Casimir bounds for a Heisenberg magnet on a graph of twelve sites and 16 bonds

Site i has spin sᵢ and spin vector Sᵢ (ħ = 1). Enclose the lowest eigenvalue E₀ of
  (a) H = 3S₁·S₂ + 4S₁·S₃ + S₂·S₄ + S₃·S₄ + 4S₃·S₅ + 4S₄·S₆ + 4S₄·S₇ + S₅·S₇ + 4S₆·S₈ + 3S₆·S₉ + S₇·S₉ + 3S₇·S₁₀ + 3S₈·S₁₁ + S₉·S₁₁ + 4S₉·S₁₂ + S₁₀·S₁₂, with spin 3/2 on sites 1, 4, 5, 6, 9 and 11; 1/2 on sites 2, 3, 7, 8, 10 and 12
  (b) H = S₁·S₂ + S₁·S₃ + S₂·S₄ + S₃·S₄ + S₃·S₅ + S₄·S₆ + S₄·S₇ + S₅·S₇ + S₆·S₈ + S₆·S₉ + S₇·S₉ + S₇·S₁₀ + S₈·S₁₁ + S₉·S₁₁ + S₉·S₁₂ + S₁₀·S₁₂, with spin 1 on sites 1, 2, 5, 7 and 10; 1/2 on sites 3, 4, 6, 8, 9, 11 and 12
  (c) H = S₁·S₂ + S₁·S₃ + S₂·S₄ + S₃·S₄ + S₃·S₅ + S₄·S₆ + S₄·S₇ + S₅·S₇ + S₆·S₈ + S₆·S₉ + S₇·S₉ + S₇·S₁₀ + S₈·S₁₁ + S₉·S₁₁ + S₉·S₁₂ + S₁₀·S₁₂, with spin 5/2 on sites 1, 2, 5, 6, 8 and 9; 1/2 on sites 3, 4, 7, 10, 11 and 12

Bounds are rounded outwards (lower ones down, upper ones up). Percentages come from the rounded numbers as printed.

(a) Giving each term its own lowest eigenvalue, E₀ ≥ −141/2. Larger blocks can do better, and the addition of angular momenta solves some of them.

If the spins of two groups of sites add up to p ≥ q, the scalar product of their spin vectors is at least −q(p + 1). Allowing stars (a site with some of its neighbours), write H as the sum of the left sides in
  3S₁·S₂ ≥ −3·(1/2)·(5/2) = −15/4
  S₈·S₁₁ ≥ −(1/2)·(5/2) = −5/4
  3S₉·S₁₂ ≥ −15/4
  4S₃·(S₁ + S₅) ≥ −4·(1/2)·4 = −8
  S₄·(S₆ + S₇) ≥ −(3/2)·3 = −9/2
  S₄·(S₂ + S₃ + S₆ + S₇) ≥ −(3/2)·4 = −6
  2S₆·(S₄ + S₈ + S₉) ≥ −2·(3/2)·(9/2) = −27/2
  S₇·(S₄ + S₁₀) ≥ −(1/2)·3 = −3/2
  S₇·(S₄ + S₅ + S₁₀) ≥ −(1/2)·(9/2) = −9/4
  2S₈·(S₆ + S₁₁) ≥ −2·(1/2)·4 = −4
  S₉·(S₆ + S₇ + S₁₁ + S₁₂) ≥ −(3/2)·5 = −15/2
  S₁₀·(S₇ + S₁₂) ≥ −(1/2)·2 = −1
The shared terms add up: 1 + 2 = 3 for S₈·S₁₁; 3 + 1 = 4 for S₉·S₁₂; 1 + 1 + 2 = 4 for S₄·S₆; 1 + 1 + 1 + 1 = 4 for S₄·S₇; 2 + 2 = 4 for S₆·S₈; 2 + 1 = 3 for S₆·S₉; 1 + 1 + 1 = 3 for S₇·S₁₀. So E₀ ≥ −57. Allowing bipartite blocks (two groups with every bond between them) gains nothing.

For an upper bound, take the state with
  S₂ + S₃ (spin 1) and S₁ + S₅ (spin 3) coupled to spin 2 up, with scalar product −4 and ⟨S₁ᶻ⟩ = ⟨S₅ᶻ⟩ = 4/3, ⟨S₂ᶻ⟩ = ⟨S₃ᶻ⟩ = −1/3
  S₆ + S₇ + S₁₁ + S₁₂ (spin 4) and S₄ + S₈ + S₉ + S₁₀ (spin 4) coupled to spin 0, with scalar product −20
In a group of sites at its largest spin p, Sᵢ acts as sᵢ/p times the group's spin, and an inner bond gives sᵢsⱼ. The moments follow from a rule: if spins p and q are coupled to total spin S with Sᶻ = S, the first has the mean z component [S(S+1) + p(p+1) − q(q+1)]/(2S + 2). A bond between separate factors of the state gives ⟨Sᵢᶻ⟩⟨Sⱼᶻ⟩. This gives ⟨H⟩ = 3·(−1) + 4·(−1) + 4·(−1) + 4·(−45/16) + 4·(−15/16) + 4·(−15/16) + 3·(−45/16) − 15/16 + 3·(−5/16) + 3·(−15/16) − 45/16 + 4·(−15/16) − 5/16 = −199/4 = −49.75.

Hence −57 ≤ E₀ ≤ −49.75, a gap of 15% of the trial energy's depth below the spectrum's mean (at 0).

(b) Term by term, E₀ ≥ −69/4.

Allowing stars, write H as the sum of the left sides in
  S₂·(S₁ + S₄) ≥ −1·(5/2) = −5/2
  S₃·(S₁ + S₄ + S₅) ≥ −(1/2)·(7/2) = −7/4
  S₆·(S₄ + S₈ + S₉) ≥ −5/4
  S₇·(S₄ + S₅ + S₉ + S₁₀) ≥ −1·4 = −4
  S₁₁·(S₈ + S₉) ≥ −1
  S₁₂·(S₉ + S₁₀) ≥ −5/4
So E₀ ≥ −47/4 = −11.75. Allowing bipartite blocks gains nothing.

For an upper bound, take the state with
  S₁ + S₄ (spin 3/2) and S₂ + S₃ (spin 3/2) coupled to spin 0, with scalar product −15/4
  S₅ + S₉ + S₁₀ (spin 5/2) and S₇ + S₁₂ (spin 3/2) coupled to spin 1 down, with scalar product −21/4 and ⟨S₅ᶻ⟩ = ⟨S₁₀ᶻ⟩ = −7/10, ⟨S₇ᶻ⟩ = 1/2, ⟨S₉ᶻ⟩ = −7/20, ⟨S₁₂ᶻ⟩ = 1/4
  S₆ + S₁₁ (spin 1) and S₈ coupled to spin 1/2 up, with scalar product −1 and ⟨S₆ᶻ⟩ = ⟨S₁₁ᶻ⟩ = 1/3, ⟨S₈ᶻ⟩ = −1/6
This gives ⟨H⟩ = −5/3 − 5/6 − 5/6 − 5/12 − 7/5 − 1/2 + (1/3)·(−7/20) − 7/10 − 7/5 − 1/2 + (−7/20)·(1/3) − 7/20 − 7/10 = −143/15 ≤ −9.5333.

Hence −11.75 ≤ E₀ ≤ −9.5333, a gap of 23% of the trial energy's depth below the spectrum's mean (at 0). Numerically (uncertified) E₀ ≈ −10.9678, so the upper bound has 65% of the slack.

(c) Term by term, E₀ ≥ −45.

Allowing stars, write H as the sum of the left sides in
  S₂·(S₁ + S₄) ≥ −(5/2)·4 = −10
  S₃·(S₁ + S₄ + S₅) ≥ −(1/2)·(13/2) = −13/4
  S₆·(S₄ + S₈ + S₉) ≥ −(5/2)·(13/2) = −65/4
  S₇·(S₄ + S₅ + S₉ + S₁₀) ≥ −(1/2)·7 = −7/2
  S₁₁·(S₈ + S₉) ≥ −(1/2)·6 = −3
  S₁₂·(S₉ + S₁₀) ≥ −(1/2)·4 = −2
So E₀ ≥ −38. Allowing bipartite blocks gains nothing.

For an upper bound, take the state with
  S₂ and S₁ + S₄ (spin 3) coupled to spin 1/2 up, with scalar product −10 and ⟨S₁ᶻ⟩ = 10/9, ⟨S₂ᶻ⟩ = −5/6, ⟨S₄ᶻ⟩ = 2/9
  S₅ + S₁₀ (spin 3) and S₃ + S₇ (spin 1) coupled to spin 2 up, with scalar product −4 and ⟨S₃ᶻ⟩ = ⟨S₇ᶻ⟩ = −1/3, ⟨S₅ᶻ⟩ = 20/9, ⟨S₁₀ᶻ⟩ = 4/9
  S₆ + S₁₁ + S₁₂ (spin 7/2) and S₈ + S₉ (spin 5) coupled to spin 3/2 up, with scalar product −21 and ⟨S₆ᶻ⟩ = −3/2, ⟨S₈ᶻ⟩ = ⟨S₉ᶻ⟩ = 9/5, ⟨S₁₁ᶻ⟩ = ⟨S₁₂ᶻ⟩ = −3/10
This gives ⟨H⟩ = −25/3 + (10/9)·(−1/3) − 5/3 + (−1/3)·(2/9) − 5/3 + (2/9)·(−3/2) + (2/9)·(−1/3) − 5/3 − 15/2 − 15/2 + (−1/3)·(9/5) − 1/3 − 3/2 − 3/2 − 3/2 + (4/9)·(−3/10) = −9383/270 ≤ −34.7518.

Hence −38 ≤ E₀ ≤ −34.7518, a gap of 9.3% of the trial energy's depth below the spectrum's mean (at 0).